Density-matrix bounds for H₂BSiH₂⁻ as the orbital space grows

The model geometry is planar C2v, with these bond lengths in Å: B–Si 1.87; B–H1, B–H2 1.22; Si–H3, Si–H4 1.51. Angles: H1–B–Si 121°, H3–Si–B 127°. H(M) is the Coulomb Hamiltonian of 10 electrons in the 5 highest filled orbitals of restricted Hartree–Fock/cc-pVDZ and the first M − 5 of their MP2 natural virtual orbitals, with 7 inner orbitals (5 a₁, 1 b₁, 1 b₂) kept full. This finite model is defined by its integrals in double precision, and its lower bounds say nothing about the continuum.

Orbitals (C2v labels; main atomic weights; outer means beyond the valence shells):
1 (a₁): σ(B–H, Si–H); H 1s 49%, B 2s 15%, Si 3s 14%
2 (b₂): σ(B–H, Si–H); H3/H4 1s 26%, B 2p 26%, H1/H2 1s 25%
3 (b₂): σ(B–H, Si–H); H3/H4 1s 36%, H1/H2 1s 26%, B 2p 22%
4 (a₁): σ(B–Si); B 2p 40%, Si 3p 30%
5 (b₁): π(B–Si); Si 3p 67%, B 2p 31%
6 (b₁): π*(B–Si); B 2p 63%, Si 3p 31%
7 (a₁): σ*(B–Si, Si–H); Si 3s 37%, B 2p 19%, non-valence 23%
8 (b₂): σ*(B–H, Si–H); Si 3p 33%, H1/H2 1s 22%, H3/H4 1s 18%, non-valence 10%
9 (a₁): σ*(B–Si); Si 3p 44%, H3/H4 1s 15%, non-valence 21%
10 (b₂): σ*(B–H); B 2p 25%, H1/H2 1s 20%, Si 3p 16%, non-valence 32%
11 (b₁): outer

E(M) is its lowest singlet eigenvalue, in millihartree (mEh) from the Hartree–Fock determinant Φ, at −315.8832 hartree. How tight are the lower bounds at M = 6, 7, 8 and 11, and does a bound for one space hold in the next?

Energy bounds are rounded outwards (lower ones down, upper ones up), and the tabulated MP2, CCSD and CCSD(T) energies towards E. The gaps and percentages that follow come from the printed numbers, and are rounded up where marked ≤.

⟨H⟩ is linear in the one- and two-electron density matrices (the moments), so its minimum under conditions that every state obeys is a lower bound, here certified in interval arithmetic. The minimizing moments are called the optimum. With annihilators a, occupations n = a†a and their total N, ⟨B†B⟩ ≥ 0 for any linear combination B of monomials aa (D), a†a† (Q) or a†a (G). For aaa (T1) or a†aa (T2), the three-electron terms cancel in ⟨B†B + BB†⟩ ≥ 0. The moments are spin-invariant, and obey the sum rules ⟨X(N − 10)⟩ = ⟨XS_z⟩ = 0 for X = 1 or a†a.

The MP2 occupations of orbitals 6 to 11 are 0.035, 0.024, 0.016, 0.011, 0.011, 0.010. Full CI gives the trial states Ψ, which are numerically exact.
M | determinants | totally symmetric singlet functions | distinct moments | E ≤
6 | C(6,5)² = 36 | 9 | 120 | −14.3275
7 | C(7,5)² = 441 | 60 | 209 | −29.3868
8 | C(8,5)² = 3,136 | 326 | 337 | −37.4277
11 | C(11,5)² = 213,444 | 15,512 | 1,081 | −66.37

Lower bounds, each with its gap over the correlation energy −E(M) and its seconds (– was not run):
M | DQ | DQG | DQG+T1 | DQG+T1+T2
6 | −14.3276 (≤ 0.00070%, 0.04) | −14.3276 (≤ 0.00070%, 0.09) | −14.3276 (≤ 0.00070%, 0.2) | −14.3276 (≤ 0.00070%, 0.4)
7 | −80.9 (175%, 0.08) | −30.536 (3.9%, 0.2) | −29.994 (2.1%, 0.3) | −29.4010 (0.048%, 1.3)
8 | −132.0 (253%, 0.1) | −43.82 (17%, 0.2) | −40.70 (8.7%, 0.5) | −37.5755 (0.39%, 3.0)
11 | −718 (982%, 1.1) | −90.2 (36%, 1.7) | −76.06 (15%, 4.3) | –
At M = 6 there are only two holes, for which Q is exact.

At M = 7 (moments are uncertified), the DQG optimum violates T1, for example on orbitals 4 [σ(B–Si)], 5 [π(B–Si)], 6 [π*(B–Si)] and 7 [σ*(B–Si, Si–H)]. Take B₁ = a₆↓a₆↑a₄↑, B₂ = a₆↑a₅↓a₄↑, B₃ = a₇↑a₆↑a₅↓ and B₄ = a₇↑a₄↓a₄↑ (braces are anticommutators).
rounded mean of | Ψ | DQG
{B₁†, B₁} = n₄↑n₆↑n₆↓ + (1−n₄↑)(1−n₆↑)(1−n₆↓) = 1 − n₄↑ − n₆↑ − n₆↓ + n₄↑n₆↑ + n₄↑n₆↓ + n₆↑n₆↓ | 0.0264 | 0.0292
{B₂†, B₂} = n₄↑n₅↓n₆↑ + (1−n₄↑)(1−n₅↓)(1−n₆↑) | 0.0067 | 0.0059
{B₃†, B₃} = n₅↓n₆↑n₇↑ + (1−n₅↓)(1−n₆↑)(1−n₇↑) | 0.0047 | 0.0044
{B₄†, B₄} = n₄↑n₄↓n₇↑ + (1−n₄↑)(1−n₄↓)(1−n₇↑) | 0.0048 | 0.0039
{B₁†, B₂} = −[n₄↑n₆↑ − (1−n₄↑)(1−n₆↑)]a†₆↓a₅↓ = (1 − n₄↑ − n₆↑)a†₆↓a₅↓ | 0.0034 | 0.0052
{B₁†, B₃} = [n₆↑ + (1−n₆↑)]a†₄↑a†₆↓a₇↑a₅↓ = a†₄↑a†₆↓a₇↑a₅↓ | −0.0090 | −0.0102
{B₁†, B₄} = [n₄↑ + (1−n₄↑)]a†₆↑a†₆↓a₇↑a₄↓ = a†₆↑a†₆↓a₇↑a₄↓ | −0.0004 | −0.0003
{B₂†, B₃} = [n₅↓n₆↑ − (1−n₅↓)(1−n₆↑)]a†₄↑a₇↑ = −(1 − n₅↓ − n₆↑)a†₄↑a₇↑ | 0.0002 | 0.0008
{B₂†, B₄} = [n₄↑ + (1−n₄↑)]a†₅↓a†₆↑a₇↑a₄↓ = a†₅↓a†₆↑a₇↑a₄↓ | −0.0035 | −0.0041
{B₃†, B₄} = [n₇↑ + (1−n₇↑)]a†₅↓a†₆↑a₄↓a₄↑ = a†₅↓a†₆↑a₄↓a₄↑ | −0.0003 | 0.0001
For B = B₁ − 2B₂ + 2B₃ − B₄, the last column gives ⟨B†B + BB†⟩ = 0.0292 + 4×0.0059 + 4×0.0044 + 0.0039 − 4×0.0052 − 4×0.0102 + 2×0.0003 − 8×0.0008 − 4×0.0041 − 4×0.0001 = −0.0099, against 0.0136 in Ψ. Alone, this 4×4 block gives E ≥ −30.500, closing 3.1% of the gap.

At M = 7, the DQG optimum violates T2, for example on orbitals 4 [σ(B–Si)], 5 [π(B–Si)], 6 [π*(B–Si)] and 7 [σ*(B–Si, Si–H)]. Take B₁ = a†₆↓a₅↑a₄↑, B₂ = a†₅↓a₇↑a₅↑ and B₃ = a†₄↓a₆↑a₅↑.
rounded mean of | Ψ | DQG
{B₁†, B₁} = n₄↑n₅↑(1−n₆↓) + (1−n₄↑)(1−n₅↑)n₆↓ = n₆↓ + n₄↑n₅↑ − n₄↑n₆↓ − n₅↑n₆↓ | 0.9589 | 0.9578
{B₂†, B₂} = n₅↑(1−n₅↓)n₇↑ + (1−n₅↑)n₅↓(1−n₇↑) | 0.0060 | 0.0051
{B₃†, B₃} = (1−n₄↓)n₅↑n₆↑ + n₄↓(1−n₅↑)(1−n₆↑) | 0.0039 | 0.0029
{B₁†, B₂} = −[n₅↑ + (1−n₅↑)]a†₄↑a†₅↓a₇↑a₆↓ = −a†₄↑a†₅↓a₇↑a₆↓ | −0.0521 | −0.0521
{B₁†, B₃} = [n₅↑ + (1−n₅↑)]a†₄↑a†₄↓a₆↓a₆↑ = a†₄↑a†₄↓a₆↓a₆↑ | −0.0100 | −0.0083
{B₂†, B₃} = −[n₅↑ + (1−n₅↑)]a†₄↓a†₇↑a₆↑a₅↓ = −a†₄↓a†₇↑a₆↑a₅↓ | 0.0035 | 0.0041
For B = B₁ + 14B₂ − 13B₃, the last column gives ⟨B†B + BB†⟩ = 0.9578 + 196×0.0051 + 169×0.0029 − 28×0.0521 + 26×0.0083 − 364×0.0041 = −0.2879, against 0.3212 in Ψ. Alone, this 3×3 block gives E ≥ −30.490, closing 4.0% of the gap.

At M = 8, the DQG optimum violates T1, for example on orbitals 5 [π(B–Si)], 6 [π*(B–Si)] and 7 [σ*(B–Si, Si–H)]. Take B₁ = a₇↓a₇↑a₅↑ and B₂ = a₆↓a₆↑a₅↑.
rounded mean of | Ψ | DQG
{B₁†, B₁} = n₅↑n₇↑n₇↓ + (1−n₅↑)(1−n₇↑)(1−n₇↓) = 1 − n₅↑ − n₇↑ − n₇↓ + n₅↑n₇↑ + n₅↑n₇↓ + n₇↑n₇↓ | 0.0267 | 0.0250
{B₂†, B₂} = n₅↑n₆↑n₆↓ + (1−n₅↑)(1−n₆↑)(1−n₆↓) | 0.0040 | 0.0030
{B₁†, B₂} = [n₅↑ + (1−n₅↑)]a†₇↑a†₇↓a₆↓a₆↑ = a†₇↑a†₇↓a₆↓a₆↑ | 0.0095 | 0.0108
In the last column the cross term's size exceeds the Cauchy–Schwarz limit √(0.0250×0.0030) = 0.0087. For B = B₁ − 2B₂, ⟨B†B + BB†⟩ = 0.0250 + 4×0.0030 − 4×0.0108 = −0.0062, against 0.0047 in Ψ. Alone, this 2×2 block gives E ≥ −43.76, closing 0.9% of the gap.

At M = 8, the DQG optimum violates T2, for example on orbitals 4 [σ(B–Si)], 5 [π(B–Si)], 6 [π*(B–Si)], 7 [σ*(B–Si, Si–H)] and 8 [σ*(B–H, Si–H)]. Take B₁ = a†₅↓a₈↓a₇↑ and B₂ = a†₆↓a₈↓a₄↑.
rounded mean of | Ψ | DQG
{B₁†, B₁} = (1−n₅↓)n₇↑n₈↓ + n₅↓(1−n₇↑)(1−n₈↓) = n₅↓ − n₅↓n₇↑ − n₅↓n₈↓ + n₇↑n₈↓ | 0.9559 | 0.9601
{B₂†, B₂} = n₄↑(1−n₆↓)n₈↓ + (1−n₄↑)n₆↓(1−n₈↓) | 0.0058 | 0.0015
{B₁†, B₂} = [n₈↓ + (1−n₈↓)]a†₆↓a†₇↑a₅↓a₄↑ = a†₆↓a†₇↑a₅↓a₄↑ | 0.0515 | 0.0593
In the last column the cross term's size exceeds the Cauchy–Schwarz limit √(0.9601×0.0015) = 0.0379. For B = B₁ − 11B₂, ⟨B†B + BB†⟩ = 0.9601 + 121×0.0015 − 22×0.0593 = −0.1630, against 0.5247 in Ψ. Alone, this 2×2 block gives E ≥ −43.74, closing 1.3% of the gap.

The best bounds enclose the fall in E at each step. The last two columns name the first trial state that lies below the smaller space's lower bound.
step | at least | at most | undercuts DQG | undercuts DQ
6 → 7 | −14.3276 − (−29.3868) = 15.0592 | −14.3275 − (−29.4010) = 15.0735 | M = 7 | M = 7
7 → 8 | −29.4010 − (−37.4277) = 8.0267 | −29.3868 − (−37.5755) = 8.1887 | M = 8 | none here
8 → 11 | −37.5755 − (−66.37) = 28.7945 | −37.4277 − (−76.06) = 38.6323 | M = 11 | none here
So a bound does not carry over: the best one for M = 6, 7 or 8 is provably false in the next space.

Floating-point approximations, and the side of E(M) on which the bounds put them:
M | MP2 | CCSD | CCSD(T)
6 | −7.8 above | −14.3276 undecided | −14.3276 undecided
7 | −20.6 above | −29.190 above | −29.293 above
8 | −26.8 above | −37.06 above | −37.302 above
11 | −51.8 above | −65.32 above | −66.05 above
With all 40 virtual orbitals, MP2 gives −166.9.